Free energy of the spin-½ anisotropic XY antiferromagnet in a field on the dual bow-tie lattice at T = 8

The infinite dual bow-tie lattice has sites A, B and C in each cell (x,y). The bonds are A–B, A–B(1,0), A–C(0,−1), B–C, B–C(−1,0) and their translates, where a bare letter means cell 0. Each site has Pauli matrices X, Y, Z, and H is the sum of 2 XᵢXⱼ + YᵢYⱼ over bonds and −2 Zᵢ over sites. Bound f = −T ln tr e^(−H/T) per site.

Bounds are rounded outwards (lower ones down, upper ones up). Gaps and their scale Δ come from the printed numbers, and Δ is rounded up.

Cover the lattice with copies of a tile of N sites. The product of their Gibbs states gives Nf ≤ −T ln tr e^(−H_tile/T) + ⟨cut bonds⟩ (Gibbs–Bogoliubov). For a lower bound, put bonds related by H's symmetries in one class, and divide each coupling in the tile by the share of its class that the tiles keep. H is then the mean of that tiling's symmetric images, and as f is concave in H, Nf is at least the scaled tile's free energy.

The tile 1 = B, 2 = C, 3 = A(0,1) has these levels.
even number of ↓: on ↑↑↑, ↑↓↓, ↓↑↓, ↓↓↑, [−6, 1, 0, 1; 1, 2, 3, 0; 0, 3, 2, 3; 1, 0, 3, 2] gives −2√10, −2, 2, 2√10
odd number of ↓: on ↑↑↓, ↑↓↑, ↓↑↑, ↓↓↓, [−2, 3, 0, 1; 3, −2, 3, 0; 0, 3, −2, 1; 1, 0, 1, 6] gives −2√10, −2, 2, 2√10
The trace is 2e^(0.7906) + 2e^(1/4) + 2e^(−1/4) + 2e^(−0.791) ≈ 9.442, and the cut bonds average zero, so f ≤ −5.9871. Scaling 1–2 by 4 makes the trace e^(1.81) + e^(1.36) + e^(7/8) + e^(0.43) + e^(−0.43) + … ≈ 15.4115, so f ≥ −7.2937.

These are the bounds from the most compact tiles found, with times that leave out that search.
N | bonds kept | f ≥ | f ≤ | time
3 | 2 of 5 | −7.2937 | −5.9871 | 0.01 s
6 | 6 of 10 | −6.6126 | −6.0878 | 0.02 s
9 | 10 of 15 | −6.5194 | −6.1182 | 0.1 s

Now order the sites by y, then x, then letter. Give each a shield, a few earlier sites, and let h be its bonds to earlier sites plus its field. By strong subadditivity, f is at least the mean over sites of ⟨h⟩ − T[S(site and shield) − S(shield)]. Each term alone is at least −T ln λmax(R), where R is e^(−h/T) traced over the site.
A has the earlier neighbour C(0,−1), and R has eigenvalues 2.137, 2.148. Its shield then grows by C(−1,0), A(−1,0), C(1,−1).
B has the earlier neighbours A, C(−1,0), A(−1,0), and R has eigenvalues 2.137 (×2), 2.148 (×2), 2.222, 2.247, 2.716, 2.721. Its shield then grows by C(1,−1).
C has the earlier neighbour B, and R has eigenvalues 2.137, 2.148. Its shield then grows by A, C(1,−1), C(−1,0).
So −(8/3) ln(2.148 × 2.721 × 2.148) gives f ≥ −6.75. The Markov entropy decomposition instead minimizes that mean over density matrices that agree wherever their images under H's symmetries overlap, with shields grown to k sites. Its gap to the best tiling's f ≤ −6.1182 is given relative to Δ = 0.745, the most that the best lower bound lets f lie below −T ln 2.
k | unknown averages | f ≥ | gap/Δ | time
1 | 60 | −6.5451 | 57% | 0.2 s
2 | 70 | −6.3901 | 36% | 0.2 s
3 | 146 | −6.3133 | 26% | 0.2 s
4 | 567 | −6.2897 | 23% | 0.9 s

These are some uncertified averages in the density matrices that attain those bounds, with a dash where none of them holds the sites.
average | k = 1 | k = 2 | k = 4
⟨XX⟩ on A, B | −0.427 | −0.327 | −0.249
⟨YY⟩ on A, B | −0.098 | −0.109 | −0.110
⟨XX⟩ on A, C(0,−1) | −0.236 | −0.253 | −0.239
⟨YY⟩ on A, C(0,−1) | −0.117 | −0.089 | −0.115
⟨Z⟩ on A | 0.207 | 0.217 | 0.222
⟨Z⟩ on B | 0.204 | 0.209 | 0.213
⟨XX⟩ on A, C(−1,0) | 0.875 | 0.202 | 0.074
⟨XX⟩ on C(0,−1), C(−1,0) | – | −0.732 | −0.050
⟨XX⟩ on A, A(−1,0) | 0.875 | 0.803 | 0.073

With translations as the only lattice symmetry, k = 3 gives −6.3160. For comparison, the high-temperature series −T ln 2 − (37/6)T⁻¹ + (227/12)T⁻³ is no bound. It is set beside the bounds on f here.
T | k = 3 ≥ | tiles ≤ | series
32 | −22.375 | −22.329 | −22.373
16 | −11.478 | −11.385 | −11.471
8 | −6.314 | −6.118 | −6.279
4 | −4.231 | −3.810 | −4.019
2 | −3.764 | −3.017 | −2.105